How small can Xe²⁸⁺ be?

Xe²⁸⁺ (iron-like xenon) has 26 electrons and a fixed nucleus, with H = Σᵢ(−½∇ᵢ² − 54/rᵢ) + W (continuum, nonrelativistic, atomic units), where W sums 1/rᵢⱼ over 325 pairs. What do bounds on energies prove about ⟨Σrᵢ⟩, ⟨Σrᵢ²⟩ and ⟨Σ1/rᵢ²⟩ in an exact ground state, of energy E?

Bounds are rounded outwards (lower ones down, upper ones up), as are the two percentages that pin ⟨Σ1/rᵢ²⟩. The gap and percentages come from the printed numbers.

The Hartree–Fock determinant [Ar] 3d⁸ ³F gives E ≤ −6793. So for an observable A and any number t, a lower bound L on H + tA gives, in the ground state, t⟨A⟩ ≥ L − E ≥ L + 6793. Smearing the 26 electrons to Gaussians of width s lowers their repulsion, and their difference from a screening charge (charges q shaped like exp(−r²/a²)) has a positive Coulomb energy. Dropping that square gives Onsager's inequality W ≥ Σᵢu(rᵢ) − D, with u(r) = maxₛ[Σq erf(r/√(a² + s²))/r − 1/(√(2π)s)] and D = ΣΣqq′/√(π(a² + a′²)). That leaves independent electrons, whose lowest levels we add up. At t = 0, (q, a) = (2, 0.029), (6.9, 0.089), (16.9, 0.25) gives D ≤ 1537.94 (the unrounded sum of self-energies near 55.0, 213, 456 and cross terms near 166, 152, 496). At a few radii, with one term for each Gaussian and the smeared electron's self-energy last, adding the terms as rounded:

r | best s | u(r) | screened charge 54 − ru
0.02 | 0.020 | 58 + 84 + 76 − 20 = 198 | 50.0
0.05 | 0.029 | 36.6 + 75.9 + 74.8 − 13.8 = 173.5 | 45.3
0.1 | 0.045 | 19.8 + 58.2 + 71.4 − 8.9 = 140.5 | 40.0
0.2 | 0.077 | 10.0 + 33.9 + 60.9 − 5.2 = 99.6 | 34.1
0.5 | 0.20 | 4.00 + 13.78 + 32.88 − 1.99 = 48.67 | 29.7

Lower bounds on the filled levels of −½∇² − 54/r + u are 1s² −1267.03, 2s² −228.47, 2p⁶ −218.74, 3s² −75.31, 3p⁶ −71.13, 3d⁸ −63.37, so E ≥ −5387.80 − 1537.94 ≥ −6926. That gap, 133 or 2.0% of the upper bound's size, gets divided by t, so t can't be small, while a large t distorts the atom.

The virial theorem puts the kinetic energy at T ≤ 6926. Hardy's inequality gives ⟨Σ1/rᵢ²⟩ ≤ 8T ≤ 55408. Filling oscillator shells, 2 × 1.5 + 6 × 2.5 + 12 × 3.5 + 6 × 4.5 = 87, gives ⟨Σrᵢ²⟩ ≥ 87²/2T ≥ 0.54. Filling hydrogenic ones gives ⟨Σ1/rᵢ⟩ ≤ 2√((2/2 + 8/8 + 16/18)T) ≤ 283, so ⟨Σrᵢ⟩ ≥ 26²/283 ≥ 2.38. Adding tA to the one-electron potential, and refitting the screening, gives, around the best t:

A | t | L | ⟨A⟩
Σ1/rᵢ² | −0.015 | −7164 | ≤ 24734
Σ1/rᵢ² | −0.03 | −7440 | ≤ 21567
Σ1/rᵢ² | −0.07 | −8489 | ≤ 24229
Σ1/rᵢ² | 0.03 | −6532 | ≥ 8700
Σ1/rᵢ² | 0.07 | −6120 | ≥ 9614
Σ1/rᵢ² | 0.15 | −5521 | ≥ 8480
Σrᵢ | 150 | −6182 | ≥ 4.07
Σrᵢ | 300 | −5509 | ≥ 4.28
Σrᵢ | 700 | −3920 | ≥ 4.10
Σrᵢ² | 300 | −6544 | ≥ 0.83
Σrᵢ² | 700 | −6144 | ≥ 0.92
Σrᵢ² | 1500 | −5506 | ≥ 0.85

With the term 700r², (q, a) = (1.8, 0.028), (6.1, 0.081), (18.1, 0.19) gives D ≤ 1856.48 and, per electron, the lower bounds 1s² −1243.87, 2s² −200.77, 2p⁶ −192.51, 3d¹⁰ −16.08, 3p⁶ −13.65, so H + tA ≥ −4287.04 − 1856.48 ≥ −6144. Hence ⟨Σrᵢ²⟩ ≥ (−6144 + 6793)/700 ≥ 0.92. Compared with t = 0, this filling has 2 more in 3d, with 2 fewer in 3s.

With the term 300r, (q, a) = (1.8, 0.028), (7, 0.083), (17.3, 0.2) gives D ≤ 1846.04 and, per electron, the lower bounds 1s² −1236.09, 2s² −177.51, 2p⁶ −171.63, 3d¹⁰ 11.92, 3s² 12.19, 3p⁴ 12.64, so H + tA ≥ −3662.84 − 1846.04 ≥ −5509. Hence ⟨Σrᵢ⟩ ≥ (−5509 + 6793)/300 ≥ 4.28.

The term −0.03/r² lowers the effective l of s states to √(¼ − 0.06) − ½ = −0.064. Then (q, a) = (1.9, 0.026), (7.1, 0.085), (16.9, 0.25) gives D ≤ 1575.91 and, per electron, the lower bounds 1s² −1465.46, 2s² −247.76, 2p⁶ −223.01, 3s² −79.34, 3p⁶ −71.93, 3d⁸ −63.58, so H + tA ≥ −5863.40 − 1575.91 ≥ −7440. Hence ⟨Σ1/rᵢ²⟩ ≤ (−7440 + 6793)/(−0.03) ≤ 21567.

For comparison, per electron in the determinant's (not canonical) orbitals:

subshell | ⟨1/r²⟩ | ⟨r⟩ | ⟨r²⟩
1s | 5738 | 0.0281 | 0.00106
2s | 618 | 0.120 | 0.0170
2p | 206 | 0.103 | 0.0128
3s | 134 | 0.309 | 0.109
3p | 44.2 | 0.298 | 0.103
3d | 24.9 | 0.266 | 0.0826
sum over all 26 | 14680 | 5.45 | 1.61

So ⟨Σ1/rᵢ²⟩, of which 1s supplies 78%, is pinned between 65% and 147% of the determinant's value. The bound on ⟨Σrᵢ⟩ reaches 79% (from T alone, 44%), and that on ⟨Σrᵢ²⟩, of which 3d supplies 41%, reaches 57% (from T alone, 34%). Neither gets an upper bound, since for t < 0 the energy is unbounded below.